Two qubits with Heisenberg exchange, and one mode with transverse coupling

With Pauli matrices X, Y, Z and an untruncated oscillator a, in units of a's quantum,
H = Z₁ + Z₂ − 0.25(X₁X₂ + Y₁Y₂ + Z₁Z₂) + a†a + 0.5(X₁ − X₂)(a + a†).
Bound the ground energy E from below, by sums of squares and by constraints on the ground state's moments.

Bounds are rounded outwards (lower ones down, upper ones up). Gaps and percentages come from the printed numbers, unless stated otherwise.

H is real and commutes with Z₁Z₂(−1)^(a†a) and the relabelling (2 → 1, 1 → 2, a → −a). A Ritz state with up to 8 quanta gives E ≤ −2.40286516, which is S ≈ 0.153 below the uncoupled level at −2.250. Dropping the square A†A with A = 0.5(X₁ − X₂) + a leaves −0.5 + Z₁ + Z₂ + 0.25(X₁X₂ − Y₁Y₂ − Z₁Z₂), so E ≥ −2.8116, a gap of 2.7 S.

Any other squares A†A may be dropped too, if what remains acts on the qubits alone. Letting A combine a, a† and qubit operators of the same symmetry gives −2.4066, closing 99% of that gap. Further terms in A, the best pair first, with the runners-up in brackets:
X₁X₂a and X₁X₂a†: −2.40328, 99.9% closed (in their place, the pair with Z₁Z₂a would reach about −2.40371 and that with Y₁Y₂a −2.40419).

Pruned and rounded, such a certificate is H = R + Σ Qᵢⱼvᵢ†vⱼ, with Q positive semidefinite and given by its lower triangle:
v = (X₁ − X₂, i(Y₁ − Y₂), a, a†),
Q = [0.394; −0.37, 0.367; 0.32, −0.194, 0.883; 0.18, −0.194, 0, 0.117].
Expanding reproduces H's terms with oscillators, here up to adjoints and relabelling:
X₁a: 0.32 + 0.18 = 0.5
a†a: 0.883 + 0.117 = 1
iY₁a: 0.194 − 0.194 = 0
What remains is R = −1.639 + 0.26(Z₁ + Z₂) + 0.538X₁X₂ + 0.484Y₁Y₂ − 0.25Z₁Z₂, whose lowest eigenvalue gives E ≥ −2.412. This short version closes 98% of the first gap.

Allowing every A that is linear in the oscillator is the same as minimizing ⟨H⟩ over moments of degree 2 with all ⟨A†A⟩ ≥ 0, and gives −2.402903. An eigenstate also has ⟨[H, O]⟩ = 0, which that optimum violates. For example, with shares from unrounded bounds:
[H, X₁X₂a²] = X₁a − X₂a − 2X₁X₂a² + 2i(X₁Y₂a² + Y₁X₂a²) has the mean 0.0012. Imposed alone, it closes under 1% of what is left.
[H, X₁a] = −0.5 + 0.5X₁X₂ − X₁a + 2iY₁a − 0.5i(Y₁Z₂a − Z₁Y₂a) has the mean 2.5e-4. Imposed alone, it closes under 1% of what is left.
[H, iY₁Z₂a] = −0.5(Y₁Y₂ + Z₁Z₂) − 0.5(X₁a − X₂a) + 2X₁Z₂a − iY₁Z₂a − Y₁Y₂a² − Y₁Y₂a†a − Z₁Z₂a² − Z₁Z₂a†a has the mean 2.6e-4. Imposed alone, it closes under 1% of what is left.
A ground state has ⟨O†[H, O]⟩ ≥ 0 as well, since O cannot lower its energy. One case limits the fourth moment:
O = a²: ⟨X₁a†²a − X₂a†²a + 2a†²a²⟩ ≤ 0.

In the table O runs over the products whose commutator fits the degree, and ⟨Oᵢ†[H, Oⱼ]⟩ is a positive matrix.
constraints | moments | lower bound | gap/S | time
degree 2: squares | 19 | −2.402903 | 2.5e-4 | 10 ms
and [H, O] | 19 | −2.402884 | 1.2e-4 | 10 ms
and O†[H, O] | 19 | −2.402884 | 1.2e-4 | 30 ms
degree 4: squares alone | 44 | −2.402903 | 2.5e-4 | 20 ms
and O†[H, O] for O = a² | 44 | −2.4028719 | 4.4e-5 | 20 ms
and [H, O] | 44 | −2.4028683 | 2.1e-5 | 30 ms
and O†[H, O] | 44 | −2.40286520* | 2.6e-7 | 70 ms
*Proved, but the solver was too inaccurate to tell whether these constraints give more.
Squares of degree 4 alone gain nothing, as their quartic terms cannot cancel. The solver's residuals are bounded with the ground state's ‖aᵏψ‖ ≤ 1, which follows from taking those powers for O. Maximizing ⟨H⟩ under the last row's constraints gives E ≤ −2.4028651 with no trial state.

With ⟨H⟩ held below the Ritz bound, the sixth row encloses these moments of the equal mixture of ground states:
moment | first row's optimum (uncertified) | proved
⟨Z₁⟩ | −0.949 | [−0.9488, −0.9487]
⟨X₁X₂⟩ | −0.124 | [−0.1242, −0.1241]
⟨Y₁Y₂⟩ | 0.034 | [0.0338, 0.0339]
⟨Z₁Z₂⟩ | 0.910 | [0.9096, 0.9097]
⟨X₁a⟩ | −0.191 | [−0.1905, −0.1904]
⟨a²⟩ | 0.191 | [0.1904, 0.1905]
⟨a†a⟩ | 0.081 | [0.0803, 0.0804]